Bound states of a waveguide link with two leads

· · · · A · · · · · ↑
· · · B C · D E F G H
· I J K · · · L · · ↓
M N · O P Q R S · · ·
· T · U · V · · · · ·

A to V are unit squares. Each arrow continues its row or column to infinity. With hard walls, bound the eigenvalues λₙ of −∇² below the continuum.

Bounds are rounded outwards (lower ones down, upper ones up). Gaps and binding energies come from the printed numbers.

The leads are 1 wide, so the continuum's edge is π² = 9.869604. Hersch's method gives each shared border its own number p, and adds p∫ψ² over that border to the energy on one side and −p∫ψ² on the other, which changes nothing in total. Each piece then separates into intervals with these Robin coefficients at their ends (∞ at walls), and λ₁ is at least the lowest piece's level. The table gives each interval's two coefficients and its ground state, with rounded constants and coordinates measured within the piece, and adds up the exact levels, each rounded down.

piece | x ends: ground state | y ends: ground state | level ≥
A | (∞, ∞): sin(πx) | (−2.1, ∞): sinh(2.03(1−y)) | 9.86 − 4.12 = 5.74
B | (∞, 0.8): sin(1.96x) | (−0.2, ∞): sin(1.43(1−y)) | 3.83 + 2.05 = 5.88
C | (−0.8, ∞): sin(0.759(1−x)) | (∞, 2.1): sin(2.31y) | 0.57 + 5.33 = 5.90
D | (∞, −2.1): sinh(2.03x) | (∞, ∞): sin(πy) | −4.12 + 9.86 = 5.74
E | (2.1, 2): cos(1.74x − 0.88) | (0.2, ∞): sin(1.69(1−y)) | 3.01 + 2.85 = 5.86
F | (−2, 1.9): cosh(2.00(1−x) + 1.8) | (∞, ∞): sin(πy) | −4.01 + 9.86 = 5.85
G | (−1.9, −0.2): cosh(1.99(1−x) − 0.10) | (∞, ∞): sin(πy) | −3.96 + 9.86 = 5.90
H | (0.2, ∞): sin(1.69(1−x)) | (2.02, 2.02): cos(1.73y − 0.86) | 2.85 + 2.98 = 5.83
I | (∞, 0): sin(πx/2) | (0.5, ∞): sin(1.84(1−y)) | 2.46 + 3.37 = 5.83
J | (0, −1.9): cosh(1.97x) | (∞, ∞): sin(πy) | −3.90 + 9.86 = 5.96
K | (1.9, ∞): sin(2.27(1−x)) | (0.4, 0.2): cos(0.750y − 0.49) | 5.14 + 0.56 = 5.70
L | (∞, ∞): sin(πx) | (−1.9, −0.2): cosh(1.99(1−y) − 0.10) | 9.86 − 3.96 = 5.90
M | (∞, −2.1): sinh(2.03x) | (∞, ∞): sin(πy) | −4.12 + 9.86 = 5.74
N | (2.1, ∞): sin(2.31(1−x)) | (2.1, −0.5): sin(0.596y + 0.28) | 5.33 + 0.35 = 5.68
O | (∞, 1.9): sin(2.27x) | (2.1, −0.4): sin(0.736y + 0.34) | 5.14 + 0.54 = 5.68
P | (−1.9, 0.4): cosh(1.95(1−x) + 0.21) | (∞, ∞): sin(πy) | −3.81 + 9.86 = 6.05
Q | (−0.4, 2): sin(0.718(1−x) + 0.34) | (2.1, ∞): sin(2.31(1−y)) | 0.51 + 5.33 = 5.84
R | (−2, 0.8): cosh(2.03(1−x) + 0.42) | (∞, ∞): sin(πy) | −4.13 + 9.86 = 5.73
S | (−0.8, ∞): sin(0.759(1−x)) | (∞, 1.9): sin(2.27y) | 0.57 + 5.14 = 5.71
T | (∞, ∞): sin(πx) | (∞, −2.1): sinh(2.03y) | 9.86 − 4.12 = 5.74
U | (∞, ∞): sin(πx) | (∞, −2.1): sinh(2.03y) | 9.86 − 4.12 = 5.74
V | (∞, ∞): sin(πx) | (∞, −2.1): sinh(2.03y) | 9.86 − 4.12 = 5.74

The leads at H, with p = −2.02, have π² − 2.02² ≥ 5.78. So λ₁ ≥ 5.68.

Cutting off a lead 1.5 widths down with a Robin wall of coefficient κ leaves a tail that costs at least its threshold minus κ². So λₙ is at least the smaller of that and the cut region's n-th level, which finite elements bound by Lehmann–Goerisch. The same functions, with tails that decay at the rate κ, give upper bounds. Binding is the edge minus the upper bound.

n | κ | lower | upper | binding/edge | gap/binding
1 | 1.676 | 7.05743 | 7.05808 | 28.5% | 0.023%
2 | 1.45 | 7.76480 | 7.76500 | 21.3% | 0.0095%
3 | 1.414 | 7.86874 | 7.86892 | 20.3% | 0.0090%
4 | 1.377 | 7.97008 | 7.97029 | 19.2% | 0.011%
5 | 1.345 | 8.05814 | 8.05836 | 18.4% | 0.012%
6 | 1.096 | 8.66676 | 8.66719 | 12.2% | 0.036%
7 | 0.4423 | 9.67355 | 9.67386 | 1.98% | 0.16%

Neumann cuts at the arrows' tails leave level 8 at or above 9.900, so exactly seven levels lie below the edge. The maps give the trial probabilities in percent (uncertified), with the sign of ψ, or ± where both signs matter.

n = 1, with under 1% in the leads:
 ·  ·  ·  · <1  ·  ·  ·  ·  ·  ·
 ·  ·  · 10  3  · <1 <1 <1 <1 <1
 ·  2  8 38  ·  ·  · <1  ·  ·  ·
<1  1  · 28  6  2 <1 <1  ·  ·  ·
 · <1  ·  2  · <1  ·  ·  ·  ·  ·

n = 2, with under 1% in the leads:
  ·   ·   ·   ·  <1   ·   ·   ·   ·   ·   ·
  ·   ·   ·  <1  <1   ·  <1  <1  <1  <1  <1
  · +20  +3  <1   ·   ·   ·  <1   ·   ·   ·
+10 +52   ·  −2  −2  −3  −1  <1   ·   ·   ·
  ·  +6   ·  <1   ·  −1   ·   ·   ·   ·   ·

n = 3, with 9% in the leads:
  ·   ·   ·   ·  <1   ·   ·   ·   ·   ·   ·
  ·   ·   ·  <1  <1   ·  +3 +28  +7  +8 +23
  ·  <1  <1  <1   ·   ·   · +10   ·   ·   ·
 <1  +1   ·  <1  +1  +4  +2  +3   ·   ·   ·
  ·  <1   ·  <1   ·  +1   ·   ·   ·   ·   ·

n = 4, with 10% in the leads:
  ·   ·   ·   ·  <1   ·   ·   ·   ·   ·   ·
  ·   ·   ·  +2  +1   ·  −1  −5  <1  +7 +27
  ·  <1  <1  +2   ·   ·   ·  −3   ·   ·   ·
 <1  −2   ·  <1  −4 −23  −6  −2   ·   ·   ·
  ·  <1   ·  <1   ·  −5   ·   ·   ·   ·   ·

n = 5, with 4% in the leads:
  ·   ·   ·   ·  <1   ·   ·   ·   ·   ·   ·
  ·   ·   ·  +2  +1   ·  +4 +26  +4  −2 −10
  ·  <1  <1  +2   ·   ·   ·  +7   ·   ·   ·
 <1  −1   ·  −1  −5 −23  −3  <1   ·   ·   ·
  ·  <1   ·  <1   ·  −5   ·   ·   ·   ·   ·

n = 6, with under 1% in the leads:
  ·   ·   ·   ·  −4   ·   ·   ·   ·   ·   ·
  ·   ·   · −21 −21   ·  <1  <1  <1  <1  <1
  ·  <1  <1  ±5   ·   ·   ·  <1   ·   ·   ·
 <1  <1   · +26  +5  −7  −3  −1   ·   ·   ·
  ·  <1   ·  +5   ·  −2   ·   ·   ·   ·   ·

n = 7, with under 1% in the leads:
  ·   ·   ·   ·  −1   ·   ·   ·   ·   ·   ·
  ·   ·   ·  −1  −5   ·  −1  −5  −2  <1  <1
  ·  <1  +2  +2   ·   ·   · +12   ·   ·   ·
 <1  −1   ·  ±1  −3  −4 +15 +44   ·   ·   ·
  ·  <1   ·  <1   ·  −1   ·   ·   ·   ·   ·